A moment hierarchy for spins 1 on a polyhedron of 18 triangles and 6 quadrilaterals

All 17 sites have spin s = 1. H = Σ J Sᵢ·Sⱼ over 39 bonds:
J = 1 on the path 1–2–…–17, 1–10, 1–12, 2–4, 2–6, 2–8, 2–9, 3–12, 4–6, 4–12, 4–13, 5–13, 6–8, 6–14, 7–15, 8–10, 8–15, 10–15, 10–16, 11–16, 12–16, 13–16, 13–17, 15–17
It has 1.3×10⁸ states and 12 site symmetries. Enclose its ground-state energy E₀.

Bounds are rounded outwards (lower ones down, upper ones up). Gaps and percentages come from the printed bounds.

Luttinger–Tisza. As a matrix, J + diag(μ) ⪰ 0 for μ = 3 on {1,14}, 4.23 on {2,6,10,12,13,15}, 1.8 on {3,5,7,9,11,17} and 1.9 on {4,8,16}. Then H + ½Σ μSᵢ² is a sum of squares, and E₀ ≥ −½Σ μ s(s+1) = −½(2×3×2 + 6×4.23×2 + 6×1.8×2 + 3×1.9×2) ≥ −47.880. With s² instead, unentangled states have ⟨H⟩ ≥ −23.940.

Or split H into solvable pieces and their symmetry images, and add up the minima. S(A) sums the spins on the sites A:
  0.5 S₂·S(1,3,4,6,8,9) ≥ −0.5×1×(6 + 1) = −3.5 [6 images]
  0.5 S₁·S(2,10,12) ≥ −0.5×1×(3 + 1) = −2; likewise S₁₄·S(6,13,15)
  0.25 S(2,3,4)² ≥ 0 [12 images]
Pairs in several pieces get their full J: 2×0.5 = 1 on 1–2, 2–3, 2–4, 2–6, 3–4 (and pairs equivalent by symmetry). Subtract the squares' s(s+1) terms, 9×2 = 18. So E₀ ≥ −6×3.5 − 2×2 − 18 = −43. Luttinger–Tisza's optimum would make 0.5 S₁·S(2,10,12) ≈ −3.0, below its minimum.

From above, couple spins of sizes a and b to c (a ⊗ b → c), step by step. In a coupled state Sᵢ acts as gᵢS(A) (projection theorem), with g = 1 at first. Joining A to B adds the energy K times the product S(A)·S(B), where K = Σ J gᵢgⱼ over the bonds between them:
  Align S(2,5,7,10,12,17) to 6: g = 1/6.
  Align S(3,6,9,11,13,15) to 6: g = 1/6.
  Align S(4,8,16) to 3: g = 1/3.
  S(3,6,9,11,13,15) with S₁₄, 6 ⊗ 1 → 5: product (30 − 42 − 2)/2 = −7, K = 3×1×(1/6) = 0.5, energy −3.5; g scales by (42 − 7)/30 = 7/6 and −1/6.
  S(3,6,9,11,13,14,15) with S(4,8,16), 5 ⊗ 3 → 5: product (30 − 30 − 12)/2 = −6, K = 9×1×(7/36)×(1/3) = 7/12, energy −3.5; g scales by (30 − 6)/30 = 4/5 and 1/5.
  S₁ with S(3,4,6,8,9,11,13,14,15,16), 1 ⊗ 5 → 6: product (42 − 2 − 30)/2 = 5, K = 0, energy 0; g scales by (2 + 5)/42 = 1/6 and 5/6.
  S(1,3,4,6,8,9,11,13,14,15,16) with S(2,5,7,10,12,17), 6 ⊗ 6 → 0: product (0 − 42 − 42)/2 = −42, K = 3×1×(1/6)×(1/6) + 15×1×(7/54)×(1/6) + 9×1×(1/18)×(1/6) = 53/108, energy −371/18.
So E₀ ≤ −2×3.5 − 371/18 = −497/18, with S = 0.

Matrix-product states of spin 0 keeping 10, 30, 100 and 300 multiplets (10 s) certify E₀ ≤ −29.117, −29.830, −30.011 and −30.025. From below, minimize ⟨H⟩ over moments that obey ⟨O†O⟩ ≥ 0 for O in a growing span of operators, and two commutator conditions that any ground state meets. Quadratics are Sᵢ·Sⱼ, Sᵢ×Sⱼ and the symmetric traceless tensors SᵢᵃSⱼᵇ (also with i = j). Gaps are relative to the best trial energy, −30.025:
  the identity and the 17 spins, which is Luttinger–Tisza with the best μ (21 moments, <0.1 s): E₀ ≥ −47.837, gap 59%
  + quadratics on the 39 bonds (275 moments, 0.2 s): E₀ ≥ −31.926, gap 6.3%
  + quadratics on 105 pairs within distance 2 (887 moments, 2 s): E₀ ≥ −30.946, gap 3.1%
  + quadratics on all 136 pairs (934 moments, 2 s): E₀ ≥ −30.828, gap 2.7%
  + ⟨[H, Sᵢ·Sⱼ×Sₖ]⟩ = 0 (934 moments, 2 s): E₀ ≥ −30.799, gap 2.6%
  + ⟨[O†, [H, O]]⟩ ≥ 0 (934 moments, 7 s): E₀ ≥ −30.699, gap 2.2%
So −1.8059 ≤ E₀/17 ≤ −1.7661. Entanglement gains at least −23.94 + 30.025 = 6.085, and the enclosure's width, 0.674, is 11% of that.

The quadratics gain 17.009 in reaching −30.828. That bound falls to −32.335 (9% of the gain lost) without Sᵢ·Sⱼ, falls to −38.081 (43% of the gain lost) without Sᵢ×Sⱼ and falls to −30.839 (under 1% of the gain lost) without the tensors.

Uncertified mean ⟨Sᵢ·Sⱼ⟩ in the last relaxation (trial state in brackets), for 57 of the 136 pairs:
  distance 1: −1.231 (−1.224) on 6 pairs like 1–2, −1.015 (−0.997) on 12 pairs like 2–3, −0.485 (−0.409) on 12 pairs like 2–4, −0.680 (−0.791) on 3 pairs like 2–6, −0.545 (−0.573) on 6 pairs like 3–4
  distance 2: 0.785 (0.781) on 6 pairs like 1–3, 0.357 (0.283) on 6 pairs like 1–4
  distance 3: −0.896 (−0.925) on 6 pairs like 1–5
The pieces' gap of 43% arises as the trial state's unrounded correlations give 0.5 S₂·S(1,3,4,6,8,9) ≈ −2.4 against −3.5, 0.5 S₁·S(2,10,12) ≈ −1.84 against −2 and 0.25 S(2,3,4)² ≈ 0.51 against 0.

With ⟨H⟩ at most the trial energy, quadratics and commutators certify that in any ground state ⟨Sᵢ·Sⱼ⟩, averaged over the 12 pairs like 2–4, is in [−0.773, −0.141], out of [−2, 1]. Likewise S(S+1) ≤ 9.4, so the total spin is at most 2.